Frustrating spins 1 on a ring of 9

All 9 sites have spin s = 1. H = Σ J Sᵢ·Sⱼ over 9 bonds:
J = 3 on 1–2, 3–4, 7–8, 8–9
J = 1 on 1–9, 4–5, 5–6, 6–7
J = x on 2–3
As x rises from 0, bound the first point x* at which the ground state's total spin changes.

Bounds are rounded outwards (lower ones down, upper ones up), and the intercepts and slopes of the states' lines are rounded up. Percentages come from the printed bounds.

Write H = A + xB. For x ≤ 0, Lieb–Mattis applies to the sublattices {1,4,6,8} and {2,3,5,7,9}, of spins 4×1 = 4 and 5×1 = 5, so S = 1. Let E be the lowest energy with S = 1, and F that of the other 9 sectors. Certified diagonalization (0.5 s) gives, at x = 0:
S | multiplets | energy ≥ | slope ⟨B⟩ ≤
0 | 232 | −23.794 | −0.321
1 | 603 | −24.456 | 0.146
2 | 750 | −22.880 | 0.186
3 | 672 | −20.396 | 0.240
4 | 468 | −16.832 | 0.377
The 5 sectors left out have energy ≥ −12.880.

Split B into solvable pieces:
  S₂·S₃ ≥ −1×(1 + 1) = −2
So B ≥ −2. By Weyl, F ≥ −23.794 − 2x while E's state at x = 0 gives E ≤ −24.455 + 0.146x, so x* ≥ 0.661/2.146 ≥ 0.308.

E and F are concave, so they lie above their chords and below their states' lines ⟨A⟩ + x⟨B⟩. The spin holds while one of E's lines is under F's chords, and has changed once one of F's lines is under E's chords. A coarse scan first finds the spin changed at x = 1.5, so start there.
x = 1.5: E ≥ −24.807 with line −23.873 − 0.621x, and F ≥ −24.904 (S = 0) with line −23.312 − 1.06x.
  −24.455 + 0.146x minus F's chord is −0.661 at 0 and 0.668 at 1.5, so x* ≥ 1.5×0.661/1.329 ≥ 0.74.
  −23.312 − 1.06x minus E's chord is 1.144 at 0 and −0.095 at 1.5, so x* ≤ 1.5×1.144/1.239 ≤ 1.39.
x = 1: E ≥ −24.559 with line −24.192 − 0.365x, and F ≥ −24.415 (S = 0) with line −23.531 − 0.883x.
  [0, 1] is safe: at worst, at 1, −24.557 < −24.415.
  −24.192 − 0.365x minus F's chord is −0.142 at 1 and 0.1645 at 1.5, so x* ≥ 1 + 0.5×0.142/0.3065 ≥ 1.231.
  −23.312 − 1.06x minus E's chord is 0.187 at 1 and −0.095 at 1.5, so x* ≤ 1 + 0.5×0.187/0.282 ≤ 1.332.
x = 1.3: E ≥ −24.692 with line −24.012 − 0.522x, and F ≥ −24.698 (S = 0) with line −23.4 − 0.997x.
  −24.012 − 0.522x minus F's chord is −0.119 at 1 and 0.0074 at 1.3, so x* ≥ 1 + 0.3×0.119/0.1264 ≥ 1.282.
  −23.4 − 0.997x minus E's chord is 0.162 at 1 and −0.0041 at 1.3, so x* ≤ 1 + 0.3×0.162/0.1661 ≤ 1.293.
x = 1.29: E ≥ −24.6865 with line −24.0187 − 0.5176x, and F ≥ −24.6877 (S = 0) with line −23.4051 − 0.9941x.
  −24.0187 − 0.5176x minus F's chord is −0.1213 at 1 and 0.001296 at 1.29, so x* ≥ 1 + 0.29×0.1213/0.122596 ≥ 1.2869.
  −23.4051 − 0.9941x minus E's chord is 0.1598 at 1 and −0.000989 at 1.29, so x* ≤ 1 + 0.29×0.1598/0.160789 ≤ 1.2883.

So 1.2869 ≤ x* ≤ 1.2883. The width is 0.11% of the lower end, and Weyl's bound reached 24% of that end. To first order in x, S = 0 would cross at (−23.794 + 24.456)/(0.146 + 0.321) ≈ 1.42. Classical spins start to cant near 0.187. Further diagonalization finds a ground state with S = 0 at x = 1.3, 1.5, 2, 3, 5 and 10.